Three lower bounds compared for a three-term power-law potential in three dimensions

(a) A particle in three dimensions has H = −∇² + V with V = r² + 2r + 1/r (ħ²/2m = 1). E₀ is its lowest energy with angular momentum ℓ = 1. Bound E₀ by a solvable potential, by a factorization and by Temple's inequality.
(b) As in (a), with V = r² + 2r + 2/r.

Bounds are rounded outwards (lower ones down, upper ones up). Gaps, percentages and ratios of misses come from the rounded numbers as printed.

(a) Writing ψ = rYf(r), with Y a spherical harmonic, makes f a radial function in 5 dimensions, with ∇²f = f″ + 4f′/r and weight r⁴.

The isotonic potential V₀ = r² − 11/(16r²) has levels eₙ = 4n + 9/2. Since
  r²(V − V₀ − 29/8) = 2r³ − 29r²/8 + r + 11/16 = 2r(r − 1)² + (3/8)(r − 4/3)² + 1/48 ≥ 0
min–max gives E₀ ≥ 9/2 + 29/8 = 65/8.

For real W(r), integrating ‖f′ + Wf‖² by parts gives H = A†A + U, with A = d/dr + W and U = V + div W − W², where div W = W′ + 4W/r (it is enough to treat f that vanish near r = 0). As A†A ≥ 0, E₀ ≥ inf U, and a number lies under U if the difference can be written with no negative term. With W = br + a, U = (1 − b²)r² + (2 − 2ab)r + 5b − a² + (4a + 1)/r, and inf U is largest near a = 0.307 and b = 1.00. For W = r + 1/3,
  div W = 5 + 4/(3r) and W² = r² + 2r/3 + 1/9
  U = 4r/3 + 44/9 + 7/(3r)
  r(U − 42/5) = 4r²/3 − 158r/45 + 7/3 = (4/3)(r − 79/60)² + 59/2700 ≥ 0
so E₀ ≥ 42/5 = 8.4.

Let E₁ be the next level in this sector. The harmonic potential V₀ = r² has levels eₙ = 4n + 5. Since
  r(V − V₀ − 14/5) = 2r² − 14r/5 + 1 = 2(r − 7/10)² + 1/50 ≥ 0
min–max gives E₁ ≥ 9 + 14/5 = 59/5. If E₁ ≥ ρ, then (H − E₀)(H − ρ) ≥ 0, so a state of mean energy η < ρ and variance σ² gives Temple's bounds η − σ²/(ρ − η) ≤ E₀ ≤ η.

For f = φ = r² e^(−3r), (H + 9)f = (r² + 2r + 25/r − 10/r²)φ. Averaging over the normalized φ², ⟨rⁿ⁺¹⟩/⟨rⁿ⟩ = (n + 9)/6, so ⟨1/r⁴⟩ = 27/35, ⟨1/r³⟩ = 9/14, ⟨1/r²⟩ = 9/14, ⟨1/r⟩ = 3/4, ⟨r⟩ = 3/2, ⟨r²⟩ = 5/2, ⟨r³⟩ = 55/12 and ⟨r⁴⟩ = 55/6. Then
  (f, (H + 9)f) = ⟨r² + 2r + 25/r − 10/r²⟩ = 5/2 + 3 + 75/4 − 45/7 = 499/28
  ‖(H + 9)f‖² = ⟨r⁴ + 4r³ + 4r² + 50r + 80 − 40/r + 625/r² − 500/r³ + 100/r⁴⟩ = 55/6 + 55/3 + 10 + 75 + 80 − 30 + 5625/14 − 2250/7 + 540/7 = 320
so η = −9 + 499/28 = 247/28 and σ² = 320 − (499/28)² = 1879/784. Thus E₀ ≥ 247/28 − (1879/784)/(59/5 − 247/28) = 3343/417 > 8.01.

So 8.40 ≤ E₀ ≤ 8.83, a gap of 7.9% of the height above the bottom of the well (5.43). Numerically (uncertified) E₀ ≈ 8.654. On the same scale the lower bounds 8.12, 8.40 and 8.01 miss it by 9.8%, 4.7% and 12%, and the upper by 3.2%. Here the factorization comes 0.534/0.254 ≈ 2.1 times closer than the solvable potential.

(b) The harmonic potential V₀ = r² has levels eₙ = 4n + 5. Since
  r(V − V₀ − 4) = 2r² − 4r + 2 = 2(r − 1)² ≥ 0
min–max gives E₀ ≥ 5 + 4 = 9.

With W = br + a, U = (1 − b²)r² + (2 − 2ab)r + 5b − a² + (4a + 2)/r, and inf U is largest near a = 0.197 and b = 1.00. For W = r + 1/4,
  div W = 5 + 1/r and W² = r² + r/2 + 1/16
  U = 3r/2 + 79/16 + 3/r
  r(U − 55/6) = 3r²/2 − 203r/48 + 3 = (3/2)(r − 203/144)² + 263/13824 ≥ 0
so E₀ ≥ 55/6 > 9.16.

With the same comparison to V₀ = r², min–max gives E₁ ≥ 9 + 4 = 13.

For f = φ = r² e^(−3r), (H + 9)f = (r² + 2r + 26/r − 10/r²)φ. Averaging over the normalized φ², ⟨rⁿ⁺¹⟩/⟨rⁿ⟩ = (n + 9)/6, so ⟨1/r⁴⟩ = 27/35, ⟨1/r³⟩ = 9/14, ⟨1/r²⟩ = 9/14, ⟨1/r⟩ = 3/4, ⟨r⟩ = 3/2, ⟨r²⟩ = 5/2, ⟨r³⟩ = 55/12 and ⟨r⁴⟩ = 55/6. Then
  (f, (H + 9)f) = ⟨r² + 2r + 26/r − 10/r²⟩ = 5/2 + 3 + 39/2 − 45/7 = 130/7
  ‖(H + 9)f‖² = ⟨r⁴ + 4r³ + 4r² + 52r + 84 − 40/r + 676/r² − 520/r³ + 100/r⁴⟩ = 55/6 + 55/3 + 10 + 78 + 84 − 30 + 3042/7 − 2340/7 + 540/7 = 4857/14
so η = −9 + 130/7 = 67/7 and σ² = 4857/14 − (130/7)² = 199/98. Thus E₀ ≥ 67/7 − (199/98)/(13 − 67/7) = 431/48 > 8.97.

So 9.16 ≤ E₀ ≤ 9.58, a gap of 8.9% of the height above the bottom of the well (4.73). Numerically (uncertified) E₀ ≈ 9.463. On the same scale the lower bounds 9.00, 9.16 and 8.97 miss it by 9.8%, 6.4% and 10%, and the upper by 2.5%. Here the factorization comes 0.463/0.303 ≈ 1.5 times closer than the solvable potential.